Bottom of the lowest band, from local energies, in a base-centred orthorhombic lattice with space group Cmce

A particle in the infinite continuum has H = −∇² + V, where

V = −12 C₁ − 15 C₂
C₁ = cos x cos y cos z
C₂ = cos x sin y sin 2z

The coordinates are the phases bᵢ·r of the conventional cell's reciprocal basis, so ∇² = ∂x² + 1.5∂y² + 2∂z², with energies in units of ħ²b₁²/2m. Reciprocal vectors G = (h, j, l) have integer entries with h + j even, and |G|² = h² + 1.5j² + 2l². Bound the least energy E₀, which is measured from V's mean.

Bounds and percentage ranges are rounded outwards (lower limits down, upper ones up). Percentages come from the printed numbers.

Term by term V ≥ −(12×1 + 15×1) = −27, and subdividing the cell proves V ≥ v = −17.5. To improve on E₀ ≥ −17.5, write H = (∇ + ∇S)†·(∇ + ∇S) + ε, with S real and periodic. Here ε = V + ∇²S − |∇S|² is the local energy of exp(−S). The first term is nonnegative and annihilates exp(−S), so min ε ≤ E₀ ≤ max ε (Barta).

Build S from C₁ and C₂. Each symmetrized wave C below has −∇²C = tC, so its coefficient in ∇Cᵢ·∇Cⱼ is that in CᵢCⱼ times (tᵢ + tⱼ − t)/2.

wave | t | size at most
C₁ | 4.5 | 1
C₂ | 10.5 | 1
C₃ = cos 2x | 4 | 1
C₄ = cos 2y | 6 | 1
C₅ = sin 2y sin z | 8 | 1
C₆ = cos 2z | 8 | 1
C₇ = cos 2x cos 2y | 10 | 1
C₈ = cos 2x sin 2y sin z | 12 | 1
C₉ = cos 2x cos 2z | 12 | 1
C₁₀ = cos 2y cos 2z | 14 | 1
C₁₁ = cos 2x cos 2y cos 2z | 18 | 1
C₁₂ = sin 2y sin 3z | 24 | 1
C₁₃ = cos 2x sin 2y sin 3z | 28 | 1
C₁₄ = cos 4z | 32 | 1
C₁₅ = cos 2x cos 4z | 36 | 1
C₁₆ = cos 2y cos 4z | 38 | 1
C₁₇ = cos 2x cos 2y cos 4z | 42 | 1

C₁² = 1/8 + (1/8) C₃ + (1/8) C₄ + (1/8) C₆ + (1/8) C₇ + (1/8) C₉ + (1/8) C₁₀ + (1/8) C₁₁, so |∇C₁|² = 9/16 + (5/16) C₃ + (3/16) C₄ + (1/16) C₆ − (1/16) C₇ − (3/16) C₉ − (5/16) C₁₀ − (9/16) C₁₁
C₁C₂ = (1/8) C₅ + (1/8) C₈ + (1/8) C₁₂ + (1/8) C₁₃, so ∇C₁·∇C₂ = (7/16) C₅ + (3/16) C₈ − (9/16) C₁₂ − (13/16) C₁₃
C₂² = 1/8 + (1/8) C₃ − (1/8) C₄ − (1/8) C₇ − (1/8) C₁₄ − (1/8) C₁₅ + (1/8) C₁₆ + (1/8) C₁₇, so |∇C₂|² = 21/16 + (17/16) C₃ − (15/16) C₄ − (11/16) C₇ + (11/16) C₁₄ + (15/16) C₁₅ − (17/16) C₁₆ − (21/16) C₁₇

For S = s₁C₁ + s₂C₂, ε has mean −0.5625 s₁² − 1.3125 s₂², and its terms include C₁ times −12 − 4.5 s₁ and C₂ times −15 − 10.5 s₂.

The coefficients −8/3 and −10/7 would make ∇²S cancel V. Tuned for a term-by-term estimate, S = −0.68 C₁ − 0.49 C₂ gives
ε = −0.57523125 − 8.94 C₁ − 9.855 C₂ − 0.39960625 C₃ + 0.13839375 C₄ − 0.29155 C₅ − 0.0289 C₆ + 0.19396875 C₇ − 0.12495 C₈ + 0.0867 C₉ + 0.1445 C₁₀ + 0.2601 C₁₁ + 0.37485 C₁₂ + 0.54145 C₁₃ − 0.16506875 C₁₄ − 0.22509375 C₁₅ + 0.25510625 C₁₆ + 0.31513125 C₁₇.
The waves add up to at most 22.341 in size, so E₀ ≥ −22.92, which is no better than v.

Tuned for the true minimum, S = −0.89 C₁ − 0.79 C₂ gives
ε = −1.2646875 − 7.995 C₁ − 6.705 C₂ − 0.9106375 C₃ + 0.436575 C₄ − 0.6152125 C₅ − 0.04950625 C₆ + 0.478575 C₇ − 0.2636625 C₈ + 0.14851875 C₉ + 0.24753125 C₁₀ + 0.44555625 C₁₁ + 0.7909875 C₁₂ + 1.1425375 C₁₃ − 0.42906875 C₁₄ − 0.58509375 C₁₅ + 0.66310625 C₁₆ + 0.81913125 C₁₇.
Subdivision proves −9.51 ≤ ε ≤ 9.1 everywhere.

Since min ε is concave in S, it can be maximized numerically, and then proved by subdivision. The listed waves join S in order of their terms' sizes in the last ε above. The shortfall is measured from the upper end of −6.102 ≤ E₀ ≤ −6.101, which Ritz's method and a Schur complement give in 527 fully symmetric functions (the ground state is positive, so it has that symmetry).

waves in S | rounded coefficients of C₁, C₂ | E₀ ≥ | relative shortfall | time
C₁ and C₂ | −0.88, −0.78 | −9.51 | 56% | 0.1 s
+ C₃, C₁₃ | −1.1, −0.83 | −8.21 | 35% | 1.6 s
+ C₁₂, C₁₆, C₁₇ | −1.2, −0.96 | −7.89 | 29% | 2.1 s
+ C₄, C₅, C₇, C₁₁, C₁₅ | −1.5, −0.93 | −7.05 | 16% | 0.6 s
+ C₆, C₈, C₉, C₁₀, C₁₄ | −1.5, −0.99 | −6.89 | 13% | 0.8 s
+ 17 more from the previous row's ε | −1.8, −1.1 | −6.44 | 5.6% | 1.5 s

Add one wave to C₁ and C₂ and optimize again, for six of the 15 others. C₃ with a rounded coefficient of −0.33 gives E₀ ≥ −8.28 (removing 36% of the shortfall), C₁₆ with 0.025 gives −9.38 (3.8%) and C₁₇ with 0.023 gives −9.38 (3.8%). C₅, C₁₂ and C₁₃ each remove little or nothing.

Second-order perturbation theory gives −12²×(1/8)/4.5 − 15²×(1/8)/10.5 ≈ −6.6786, which is provably too low, by 9.4% to 9.5% of |E₀|.